A spin glass with local fields on the maple-leaf lattice, repeating every 24 sites

The infinite maple-leaf lattice consists of the integer points (x, y) with x + 3y not divisible by 7, with metric R² = x² + xy + y². Spins σ = ±1 have H = −Σ J σσ′ − Σ η σ, with bonds on the pairs at R² = 1. The couplings have periods (6,−2) and (2,4). A cell's sites are a (4,−1), b (5,−1), c (1,0), d (2,0), e (3,0), f (4,0), g (5,0), h (0,1), i (1,1), j (2,1), k (3,1), l (5,1), m (6,1), n (0,2), o (2,2), p (3,2), q (4,2), r (5,2), s (6,2), t (1,3), u (2,3), v (3,3), w (4,3), x (1,4). Two letters name a bond, which may cross into the next cell. Unless listed, J = 1 and η = 0.

Sample 1: J = −1 on ab, de, ef, jk, lm, lr, tu; η = −1 on d, e; η = 1 on g, m, s.
Sample 2: J = −1 on bx, cd, ch, dw, ef, fk, kp, lm, lr, ms, mt, qv, rs, ux; η = −1 on q, u, x; η = 1 on c, f, i, k, m; η = −2 on e, j, l, s; η = 2 on o, t.
Sample 3: J = −1 on ae, as, cw, lm, qw, tu, tx; η = −1 on x; η = 1 on f, o, q, v; η = −2 on h, s; η = 2 on i, n, r.
Sample 4: J = −1 on ch, jo, ot, pq, uv; η = −1 on k; η = 1 on e, g, p, q, s; η = −2 on h, m, o.

Bound each sample's ground-state energy per cell, E₀, over all configurations of the infinite lattice.

Per cell, E = −S + 2W, where S is the sum of the strengths |J| and |η|, and W is that sum over the broken (positive) terms. A loop with a negative product of J, or a path [a…b] with a negative product of J and its two end fields, must break one of these terms. If such loops and paths are weighted so that those through each term add to at most its strength, their total weight is at most W. Those tried here repeat no letter, paths have at most 6 terms, and loops must close in the infinite lattice.

Sample 1 has S = 65. Its shortest candidates have 3 terms ([de], abf, abx, aef, dej, efk, ejk, jko, lmn, lqr, otu, tux), and the best weights give W ≥ 7. Breaking ab, de, ef, jk, lm, lq, tu in every cell would pay for these, but gives lnmr no break. Allowing up to 4, 5 terms (24, 61 candidates) gives 8, 9.
The certificate puts weight 1 on abx, dej, efk, jko, lmn, lqr, tux, [eas], [dchg]. So E₀ ≥ −65 + 2·9 = −47.
Setting σ = +1 on the whole cell breaks ab, de, ef, jk, lm, lr, tu, d, e (a single letter is a field), so W = 9 and E₀ = −47. The shortest loops and paths proved 78% of W.

Sample 2 has S = 80. Its shortest candidates have 3 terms ([ek], [fk], [ij], [jk], [jo], [mt], [ou], [st], [tu], [tx], [ux], abx, aef, cdi, chi, kop, lmn, lqr, pqv, qvw, tux), and the best weights give W ≥ 14. Breaking ab, ae, ci, ij, jo, ko, lm, lq, mt, qv, st, tx, k, u in every cell would pay for these, but gives afbx no break. Allowing up to 4, 5 terms (82, 258 candidates) gives 16, 17.
The certificate puts weight 1 on abx, cdi, kop, lmn, lqr, pqv, tux, [ek], [ij], [jo], [mt], [ou], [st], aejkf, [chbf], [efgl], [qwrs]. So E₀ ≥ −80 + 2·17 = −46.
Setting σ = +1 only on c, f, m, o, p, q, r, t, u, v, w breaks af, bf, bx, ci, fg, jo, ko, lq, mn, mt, qv, st, tx, i, k, q, u, so W = 17 and E₀ = −46. The shortest loops and paths proved 82% of W. A ground state can break terms with spare strength only at zero density, and here these are as, bg, cv, cw, de, dj, dw, gh, gn, hi, hn, in, mr, ms, ot, pu, sx, uv, vw, l, x.

Sample 3 has S = 75. Its shortest candidates have 3 terms ([hi], [hn], [rs], aef, asx, cdw, cvw, lmn, lmr, otu, qrw, qvw, stx), and the best weights give W ≥ 9. Breaking ae, cw, hi, hn, lm, ot, qw, rs, sx in every cell would pay for these, but gives [fax] no break. Allowing up to 4 terms (46 candidates) gives 11.
The certificate puts weight 1 on aef, asx, cdw, lmn, otu, qvw, [hn], [hi], [rs], [rms], [vux]. So E₀ ≥ −75 + 2·11 = −53.
Setting σ = −1 only on m, s, t breaks ae, cw, mn, mr, ot, qw, rs, sx, h, x, so W = 11 and E₀ = −53. The shortest loops and paths proved 82% of W.

Sample 4 has S = 72. Its shortest candidates have 3 terms ([ek], [gh], [kp], [ms], [op], [pq], chi, jko, otu, pqv, puv), and the best weights give W ≥ 8. Breaking ch, ek, gh, jk, ms, ot, pv, p in every cell would pay for these, but gives [efk] no break. Allowing up to 4, 5, 6 terms (36, 101, 330 candidates) gives 9, 9, 10.
The certificate puts weight 1 on chi, jko, otu, puv, [ek], [gh], [ms], [op], [mrq], fglqpk. So E₀ ≥ −72 + 2·10 = −52.
Setting σ = −1 on the whole cell breaks ch, jo, ot, pq, uv, e, g, p, q, s, so W = 10 and E₀ = −52. The shortest loops and paths proved 80% of W.

All this took 2 s.